Enclosing the natural occupation numbers of SnSe

SnSe has a bond of 2.35 Å, with z pointing from Sn to Se. Ĥ is the Coulomb Hamiltonian of 10 electrons (46 more are frozen) in 8 orbitals: 10σ² 11σ² 12σ² 6π⁴ of Hartree–Fock (RHF) in def2-TZVP (whose core potential replaces a further 28 electrons, not counted in the labels), and the span of their 3 most occupied MP2 natural virtuals. Its rounded integrals define a finite-basis problem, not the continuum one. Energies are in mEh, with totals counted from E(RHF) = −2613.252 Eh. The Fock levels are 10σ −845, 11σ −541, 12σ −344, 6π −331, 7π 96 and 13σ 284. Percentages are uncertified weights of vectors in excitations i → a of the RHF determinant (only the largest are listed).

ψ is the lowest of 328 ¹A₁ states (in C₂v), and n₁ ≥ … ≥ n₈ are the eigenvalues of its spin-summed one-electron density matrix. Given sharp floors L under its energy and β under the next level, bound them from the energies E and occupations of trial states φ: the normalized Møller–Plesset wavefunctions through a given order. Bounds are rounded outwards. Widths are taken from the printed bounds; other table entries, intermediate steps and diagnostics use unrounded values.

As an exception, sums of occupations come from their rounded bounds. The margin (±) from Weyl's inequality is rounded up.

The second ¹A₁ level (93% 6π → 7π), rounded down, is β = 129. A verified Cholesky factorization of Ĥ − β plus a rank-one term proves that only ψ lies below it (this step needs the whole matrix, and is not timed below). A converged Temple bound gives L ≈ −63.532. By Eckart, the angle between φ and ψ has sin²θ ≤ (E − L)/(β − L). Half of any orbital's occupation is a probability, sin²α, and no measurement separates two states by more than their angle, so α moves by at most θ. By min–max this holds for each n_k.

Order 2 lies 1.8328 above L, so θ ≤ arcsin √(1.8328/192.532) ≈ 0.09773. Its n₆ = 0.0467 has α = 0.1534, so ψ's lies between 2 sin²(0.1534 − θ) and 2 sin²(0.1534 + θ), in [0.006, 0.124]. Its n₅ = 1.9592 has α = 1.4275, so ψ's lies between 2 sin²(1.4275 − θ) and 2 sin²(1.4275 + θ), in [1.886, 1.996]. Weyl's inequality with the trace distance gives only n₆ = 0.0467 ± 0.196, which does not even prove it positive. The last column divides by the uncertified true n₆ = 0.0570.
φ | dimension | ms to find φ | E − L | θ ≤ | true θ (uncertified) | n₅ of φ | of ψ | n₆ of φ | of ψ | width/n₆
RHF | 1 | <0.1 | 63.5 | 0.612 | 0.28 | 2 | [1.340, 2] | 0 | [0, 0.660] | 12
order 1 | 44 | 0.2 | 8.00 | 0.206 | 0.10 | 1.9655 | [1.781, 2] | 0.0385 | [0, 0.229] | 4.0
order 2 | 251 | 0.4 | 1.83 | 0.0978 | 0.046 | 1.9592 | [1.886, 1.996] | 0.0467 | [0.006, 0.124] | 2.1
order 3 | 328 | 0.5 | 0.481 | 0.0500 | 0.024 | 1.9526 | [1.917, 1.979] | 0.0542 | [0.026, 0.092] | 1.2
order 4 | 328 | 0.6 | 0.132 | 0.0263 | 0.012 | 1.9525 | [1.935, 1.968] | 0.0545 | [0.038, 0.073] | 0.61
order 6 | 328 | 0.7 | 0.00927 | 0.00694 | 0.0034 | 1.9507 | [1.9463, 1.9550] | 0.0564 | [0.0518, 0.0611] | 0.16
order 8 | 328 | 0.8 | 0.000533 | 0.00167 | 0.00095 | 1.9503 | [1.9492, 1.9514] | 0.0568 | [0.0557, 0.0580] | 0.040

With order 8's θ ≤ 0.00167:
occupation | φ's natural orbital | in φ | α | in ψ
n₁ | 99% 10σ | 1.9968 | 1.5308 | [1.99653, 1.99707]
n₂ | 80% 11σ | 1.9874 | 1.4913 | [1.9868, 1.9880]
n₃ | 80% 12σ | 1.9668 | 1.4417 | [1.9659, 1.9677]
n₄, n₅ | 100% 6π | 1.9503 | 1.4125 | [1.9492, 1.9514]
n₆, n₇ | 100% 7π | 0.0568 | 0.1693 | [0.0557, 0.0580]
n₈ | 100% 13σ | 0.0348 | 0.1322 | [0.0339, 0.0357]

The weak occupations, from n₆ on, add up to [0.1453, 0.1517], while 10 less the others gives [0.1444, 0.1524]. Between 0.02 and 1.98, a common rule for choosing active orbitals, lie n₃ to n₈, and provably no others. Lowering L by 0.1 would widen n₆ to [0.042, 0.073], by 1 to [0.018, 0.115] and by 10 to [0, 0.294].

Varying Sn–Se, with new orbitals, order 8 gives:
Sn–Se | E − L | β − L | θ ≤ | n₅ of φ | of ψ | n₆ of φ | of ψ
2.00 Å | 4.60×10⁻⁵ | 258 | 0.000423 | 1.9659 (6π) | [1.96570, 1.96615] | 0.0414 (7π) | [0.04119, 0.04168]
2.35 Å | 0.000533 | 193 | 0.00167 | 1.9503 (6π) | [1.9492, 1.9514] | 0.0568 (7π) | [0.0557, 0.0580]
2.70 Å | 0.883 | 141 | 0.0792 | 1.9320 (6π) | [1.863, 1.978] | 0.0749 (7π) | [0.026, 0.147]
3.20 Å | 13.1 | 119 | 0.340 | 1.8844 (12σ) | [1.395, 2] | 0.1193 (13σ) | [0, 0.612]
3.80 Å | 0.220 | 99 | 0.0473 | 1.8590 (12σ) | [1.806, 1.904] | 0.1569 (13σ) | [0.109, 0.212]